Three electrons on a ring with two barriers

Three electrons (ħ = m = 1) move in the continuum on a ring of circumference 16, with −8 ≤ x ≤ 8, in the potential v(x) = 2χ[−1.25, −0.75] + 0.2χ[0.5, 1.5], where χ is 1 on its interval and 0 elsewhere. They have the softened Coulomb repulsion w(r) = 1/√(r² + 1) along the chord r = (16/π)|sin(πΔx/16)|. E is the lowest doublet without flux. What does a flux Φ of half a quantum do?

Bounds, including those on w and one-electron levels, are rounded outwards (lower ones down, upper ones up). Gaps come from the printed numbers.

The lowest one-electron levels are:
Φ | orbital | free wavenumber | energy to first order in v | certified at least
0 | 1 | 0 | 0 + 0.075 | 0.019
0 | 2, 3 | ±(1/8)π | 0.077 + 0.075 ± 0.063 | 0.085, 0.164
0 | 4, 5 | ±(1/4)π | 0.308 + 0.075 ± 0.050 | 0.333, 0.417
½ | 1, 2 | ±(1/16)π | 0.019 + 0.075 ± 0.072 | 0.021, 0.075
½ | 3, 4 | ±(3/16)π | 0.173 + 0.075 ± 0.054 | 0.191, 0.278
Dropping w gives E ≥ 2 × 0.019 + 0.085 = 0.123, and w ≥ w(16/π) ≥ 0.192 for each of three pairs raises that to 0.699.

A preliminary trial state gives E ≤ 1.03. Bazley's inequality w ≥ P[P(w + c)⁻¹P]⁻¹P − c holds for any projection P and shift c > 0. If P keeps the orbital products with energy under the cutoff 1.03 + 3c, all others stay at or above 1.03, and a finite matrix gives the bound. Projected singly, the pairs in the orbitals (1,1,2), even or odd under exchange, would trade means for harmonic means:
pair | number | ⟨w⟩ | 1/⟨1/(w + 0.02)⟩ − 0.02
(1,1) even | 1 | 0.440 | 0.339
(1,2) odd | 1.5 | 0.382 − 0.137 ≈ 0.245 | 0.230
(1,2) even | 0.5 | 0.382 + 0.137 ≈ 0.519 | 0.413
First order is about 0.123 + 0.440 + 1.5 × 0.245 + 0.5 × 0.519 ≈ 1.190. The cutoff 1.09 keeps 58 doublets and gives 1.019. The best trial state's main configurations in the first eight orbitals have these uncertified weights.
orbitals | energy | in that matrix's lowest state | in the best trial state
(1,1,2) | 2 × 0.019 + 0.085 = 0.123 | 0.6277 | 0.6181
(1,2,3) | 0.019 + 0.085 + 0.164 = 0.268 | 0.1565 | 0.1580
(2,3,3) | 0.085 + 2 × 0.164 = 0.413 | 0.0846 | 0.0856
(1,1,4) | 2 × 0.019 + 0.333 = 0.371 | 0.0446 | 0.0454
(1,3,4) | 0.019 + 0.164 + 0.333 = 0.516 | 0.0285 | 0.0292
(1,2,5) | 0.019 + 0.085 + 0.417 = 0.521 | 0.0242 | 0.0250
(2,3,5) | 0.085 + 0.164 + 0.417 = 0.666 | 0.0074 | 0.0084
all others | – | 0.0265 | 0.0303

Rayleigh–Ritz gives upper bounds, and gaps are relative to w's effect, 0.898.
c | cutoff | states | lower | upper | gap | time
0.02 | 1.09 | 58 | 1.0191 | 1.0226 | 0.39% | 50 ms
0.3 | 1.93 | 147 | 1.02047 | 1.02099 | 0.058% | 60 ms
1 | 4.03 | 477 | 1.020772 | 1.020842 | 0.0078% | 0.13 s
2 | 7.03 | 1154 | 1.020804 | 1.020828 | 0.0027% | 0.95 s
So 1.020804 ≤ E ≤ 1.020828. The trial state has ⟨Σw⟩ ≈ 0.795 and largest natural occupations 1.603, 0.979, 0.358, 0.040.

The same method encloses the other states.
state | bound without w | main orbitals and weight | lower | upper | minus E
lowest quartet at Φ = 0 | 0.268 | (1,2,3), 95% | 1.037989 | 1.038019 | [0.017161, 0.017215]
lowest doublet at Φ = ½ | 0.117 | (1,1,2), 62% | 1.013455 | 1.013484 | [−0.007373, −0.007320]
lowest quartet at Φ = ½ | 0.287 | (1,2,3), 95% | 1.056092 | 1.056110 | [0.035264, 0.035306]
The flux lowers the ground state by between 0.007320 and 0.007373. The ground state is a doublet at both fluxes.

Other repulsions give:
w | ground state at Φ = 0 | at Φ = ½ | shift
0.1/√(r² + 1) | doublet [0.22854, 0.22856] | doublet [0.22279, 0.22281] | [−0.00577, −0.00573]
0.25/√(r² + 1) | doublet [0.37643, 0.37647] | doublet [0.37051, 0.37055] | [−0.00596, −0.00588]
0.5/√(r² + 1) | doublet [0.60524, 0.60534] | doublet [0.59888, 0.59898] | [−0.00646, −0.00626]
1.5/√(r² + 1) | doublet [1.40770, 1.40775] | doublet [1.39987, 1.39993] | [−0.00788, −0.00777]